Tangent bounds for a 2D quantum dot with 10 electrons (5 up, 5 down) at coupling 2

In the 2D continuum and in oscillator units, 10 electrons (5 up, 5 down) have H = Σ (pᵢ² + rᵢ²)/2 + Σ 2/rᵢⱼ, with 45 pairs. Bound the lowest energy E.

Final and intermediate bounds are rounded outwards (lower ones down, upper ones up), with their coefficients rounded in the safe direction. Gaps come from the printed bounds.

1. No repulsion. The shells hold 1, 2, 2 up and 1, 2, 2 down, with twelve quanta in all, so E ≥ 12 + 10 = 22.

2. One tangent. 1/r is convex in r², so 1/r ≥ 3/(2d) − r²/(2d³) for any d > 0, which leaves a solvable oscillator. The sum of rᵢⱼ² is the particle number times the sum of squared distances from the centre of mass, so only the relative modes soften, to a frequency Ω. Here Ω² = 1 − 20/d³ and the constant is 135/d. Filling shells, the relative modes give at least 21Ω. At and near the optimized d:
d = 3: Ω = √(1 − 20/3³) ≥ 0.5091 and E ≥ 1 + 21·0.5091 + 135/3 ≥ 56.69
d = 3.8: Ω = √(1 − 20/3.8³) ≥ 0.7971 and E ≥ 1 + 21·0.7971 + 135/3.8 ≥ 53.26

3. A determinant. Fill the unit oscillator's orbitals, labelled by right and left circular quanta: (0,0) (1,0) (0,1) (2,0) (0,2) for both spins. The pair distribution follows from the form factors ⟨a|e^(ik·r)|b⟩, quoted without e^(−x/2), where x = k²/2. Each mode contributes the Laguerre polynomial Lₙ(y) on the diagonal, and the squared modulus (m!/n!)y^(n−m)[Lₘ^(n−m)(y)]² between m < n quanta, with y = x/2. The squared form factors between different orbitals are x/2 for (0,0)(1,0), (0,0)(0,1); x²/8 for (0,0)(2,0), (0,0)(0,2); x²/4 for (1,0)(0,1); x − x²/2 + x³/16 for (1,0)(2,0), (0,1)(0,2); x³/16 for (1,0)(0,2), (0,1)(2,0); x⁴/64 for (2,0)(0,2).
The diagonal form factors sum to 10 − 6x + x²/2, whose square is 100 − 120x + 46x² − 6x³ + x⁴/4.
Exchange removes the sum of all squared moduli, 5 + 2x² + x⁴/16 (each spin).
Halving the rest, Σ⟨e^(ik·rᵢⱼ)⟩ = (45 − 60x + 21x² − 3x³ + x⁴/16)e^(−x). By Fourier transformation, xʲe^(−x) adds to ⟨rˢ⟩ the Gaussian's value times (−s/2)(1 − s/2)…(j − 1 − s/2).
In Σ⟨1/rᵢⱼ⟩ the powers of x count as 1, 1/2, 3/4, 15/8, … times √(π/2), which gives (45 − 30 + 63/4 − 45/8 + 105/256)·√(π/2) ≤ 32.004.
No particle can lose a quantum, so the centre of mass is in its ground state, and the relative motion has the oscillator energy 12 + 9 = 21, half of it kinetic.

4. The upper bound. Stretching only the relative coordinates by t gives ⟨H⟩ ≤ 1 + 21/(2t²) + 21t²/2 + 64.008/t. At t = 1.55, E ≤ 71.90.

Result: 56.69 ≤ E ≤ 71.90. The gap is 30.5% of the trial energy's rise above step 1, 49.9. The trial state's pairs have an rms distance of 1.55·√(10·21/45) ≈ 3.35 and a mean 1/r of 0.459, where step 2's tangent at d = 3 credits them with 0.292.

The single tangent and the same determinant at other couplings, with gaps relative to the upper bound's rise above 22:
Coupling 0.4: 29.956 ≤ 1 + 21·√(1 − 4/2.36³) + 27/2.36 ≤ E ≤ 1 + (21/2)(1.14² + 1/1.14²) + 12.8016/1.14 ≤ 33.955, a gap of 33.5%
Coupling 1.2: 44.120 ≤ 1 + 21·√(1 − 12/2.7³) + 81/2.7 ≤ E ≤ 1 + (21/2)(1.37² + 1/1.37²) + 38.4048/1.37 ≤ 54.335, a gap of 31.6%
Coupling 3: 70.89 ≤ 1 + 21·√(1 − 30/3.3³) + 202.5/3.3 ≤ E ≤ 1 + (21/2)(1.73² + 1/1.73²) + 96.012/1.73 ≤ 91.44, a gap of 29.6%
Coupling 5: 96.07 ≤ 1 + 21·√(1 − 50/3.8³) + 337.5/3.8 ≤ E ≤ 1 + (21/2)(2² + 1/2²) + 160.02/2 ≤ 125.64, a gap of 28.5%
Coupling 10: 148.64 ≤ 1 + 21·√(1 − 100/4.7³) + 675/4.7 ≤ E ≤ 1 + (21/2)(2.5² + 1/2.5²) + 320.04/2.5 ≤ 196.33, a gap of 27.4%

Second case. 10 electrons (5 up, 5 down) have H = Σ (pᵢ² + rᵢ²)/2 + Σ 1/(4rᵢⱼ), with 45 pairs.

1. No repulsion. As in the last case.

2. One tangent. Here Ω² = 1 − 2.5/d³ and the constant is 16.875/d. Filling shells, the relative modes give at least 21Ω. At and near the optimized d:
d = 2.1: Ω = √(1 − 2.5/2.1³) ≥ 0.8544 and E ≥ 1 + 21·0.8544 + 16.875/2.1 ≥ 26.978
d = 2.3: Ω = √(1 − 2.5/2.3³) ≥ 0.8913 and E ≥ 1 + 21·0.8913 + 16.875/2.3 ≥ 27.054
d = 2.9: Ω = √(1 − 2.5/2.9³) ≥ 0.9473 and E ≥ 1 + 21·0.9473 + 16.875/2.9 ≥ 26.712

3. A determinant. As in the last case.

4. The upper bound. Stretching only the relative coordinates by t gives ⟨H⟩ ≤ 1 + 21/(2t²) + 21t²/2 + 8.001/t. At t = 1.09, E ≤ 29.654.

Result: 27.054 ≤ E ≤ 29.654. The gap is 34.0% of the trial energy's rise above step 1, 7.654. The trial state's pairs have an rms distance of 1.09·√(10·21/45) ≈ 2.35 and a mean 1/r of 0.652, where step 2's tangent at d = 2.3 credits them with 0.425.

The single tangent and the same determinant at other couplings, with gaps relative to the upper bound's rise above 22:
Coupling 0.05: 23.0351 ≤ 1 + 21·√(1 − 0.5/2.2³) + 3.375/2.2 ≤ E ≤ 1 + (21/2)(1.02² + 1/1.02²) + 1.6002/1.02 ≤ 23.5853, a gap of 34.7%
Coupling 0.15: 25.0686 ≤ 1 + 21·√(1 − 1.5/2.24³) + 10.125/2.24 ≤ E ≤ 1 + (21/2)(1.06² + 1/1.06²) + 4.8006/1.06 ≤ 26.6717, a gap of 34.3%
Coupling 0.375: 29.479 ≤ 1 + 21·√(1 − 3.75/2.35³) + 25.3125/2.35 ≤ E ≤ 1 + (21/2)(1.13² + 1/1.13²) + 12.0015/1.13 ≤ 33.252, a gap of 33.5%
Coupling 0.625: 34.141 ≤ 1 + 21·√(1 − 6.25/2.5³) + 42.1875/2.5 ≤ E ≤ 1 + (21/2)(1.21² + 1/1.21²) + 20.0025/1.21 ≤ 40.076, a gap of 32.8%
Coupling 1.25: 44.947 ≤ 1 + 21·√(1 − 12.5/2.74³) + 84.375/2.74 ≤ E ≤ 1 + (21/2)(1.38² + 1/1.38²) + 40.005/1.38 ≤ 55.499, a gap of 31.5%